Closed-walk bounds for the Kitaev model on a bond-depleted square-octagon lattice, K = (2, 2, 3, 3)

Spins 1/2, with their three Pauli matrices Γ, sit on an infinite square-octagon lattice with 1/12 of its bonds removed. Its 2D cell has eight sites (A1 to A4, B1, B2, C1, C2), and A3(−1,0) is A3 shifted by (−1,0) cells. Each cell's eleven bonds form four symmetry classes:
class 1, K₁ = 2: A1–B1, A2–B1, A3–B2, A4–B2 (making three-site paths)
class 2, K₂ = 2: A1–C1, A2–C1, A3–C2, A4–C2 (making three-site paths)
class 3, K₃ = 3: B1–B2 (making dimers)
class 4, K₄ = 3: A1–A3(−1,0), A2–A4(0,1) (making dimers)
A site uses a different Γ for each of its bonds in H = Σ K ΓᵢΓⱼ. Bound the ground-state energy per site, e, without assuming a flux sector.

Bounds are rounded outwards (lower ones down, upper ones up), and any percentage after “over” down. Gaps come from the printed bounds.

Kitaev's mapping turns H into free Majorana fermions with conserved bond signs uᵢⱼ = −uⱼᵢ = ±1. For the best signs, e = −⟨|ε|⟩/2, averaged over the eigenvalues ε of Mᵢⱼ = iKuᵢⱼ. Row sums show |ε| ≤ 7. The moments μₙ = ⟨εⁿ⟩ count closed walks, and odd loops cancel against their reverses. Let w₁ be the mean product of iu around these loops, from −1 (π flux) to 1:
w₁: A1–B1–A2–C1, two squares a cell
With ΣK² = 17 at A1, 17 at B1 and 8 at C1,
  μ₂ = 59/4
  μ₄ = 1491/4 + 32w₁
  μ₆ = 43595/4 + 2064w₁
  μ₈ = 1370403/4 + 100736w₁

Cauchy–Schwarz gives e ≥ −√μ₂/2 ≥ −1.9203. An even polynomial that touches t = |ε| from above at 2 and 5 uses more:
  5900 + 2211t² − 68t⁴ + t⁶ − 6860t = (t − 2)²(t − 5)²(59 + 14t + t²) ≥ 0.
Averaging gives 6860⟨|ε|⟩ ≤ 24064 − 112w₁, which is at most 24176, at w₁ = −1. So e ≥ −3022/1715 > −1.7621.

For a trial sector, take u = 1 along each bond as listed, but −1 on A2–B1 and A3–C2, repeated in every cell. Then w₁ = −1, and this sector has μ₄ = 1363/4 and μ₆ = 35339/4. Hölder's inequality gives e ≤ −√(μ₂³/μ₄)/2 ≤ −1.5344, and polynomials under |ε| of degree 8, 12, 16, 20 and 60 give −1.6428, −1.6858, −1.7000, −1.7101 and −1.7209. An uncertified band sum is −1.7217.

Any even polynomial above |ε| on [0, 7] bounds e from below once every loop is given its worst flux. A linear program picks one of each degree, and Sturm's theorem checks it. The last two columns describe the uncertified optimum, and like the gap they use the loop relations.
degree | loop types | e ≥ | with loop relations | relative gap to −1.7209 | touches at t | w₁
2 | 0 | −1.9203 | −1.9203 | 12% | 3.8 | –
4 | 1 | −1.8438 | −1.8438 | 7.1% | 3.3, 7.0 | −1
6 | 1 | −1.7606 | −1.7606 | 2.3% | 2.1, 5.2 | −1
8 | 1 | −1.7508 | −1.7508 | 1.7% | 1.9, 5.0, 7.0 | −1
10 | 3 | −1.7362 | −1.7362 | 0.89% | 1.5, 4.2, 5.5 | −1
12 | 3 | −1.7341 | −1.7341 | 0.77% | 1.5, 4.0, 5.4, 7.0 | −1
14 | 7 | −1.7306 | −1.7283 | 0.43% | 1.2, 3.1, 4.7, 5.6 | −0.99
16 | 14 | −1.7299 | −1.7273 | 0.37% | 1.2, 2.9, 4.6, 5.6, 7.0 | −1
18 | 27 | −1.7288 | −1.7257 | 0.28% | 1.1, 2.6, 4.4, 5.2, 5.7 | −1.00
20 | 38 | −1.7286 | −1.7254 | 0.26% | 1.1, 2.5, 4.2, 5.0, 5.6, 7.0 | −1
The 1256 loop relations at degree 20 are among the linear inequalities that follow when two loops' signs fix that of a third.

The best lower bound is the table's entry for degree 20 with loop relations, from a separate polynomial that isn't printed. So −1.7254 ≤ e ≤ −1.7209. At degree 20 with the loop relations, w₁ ≥ −0.85 would force e ≥ −1.7206, so over 92% of those squares have π flux.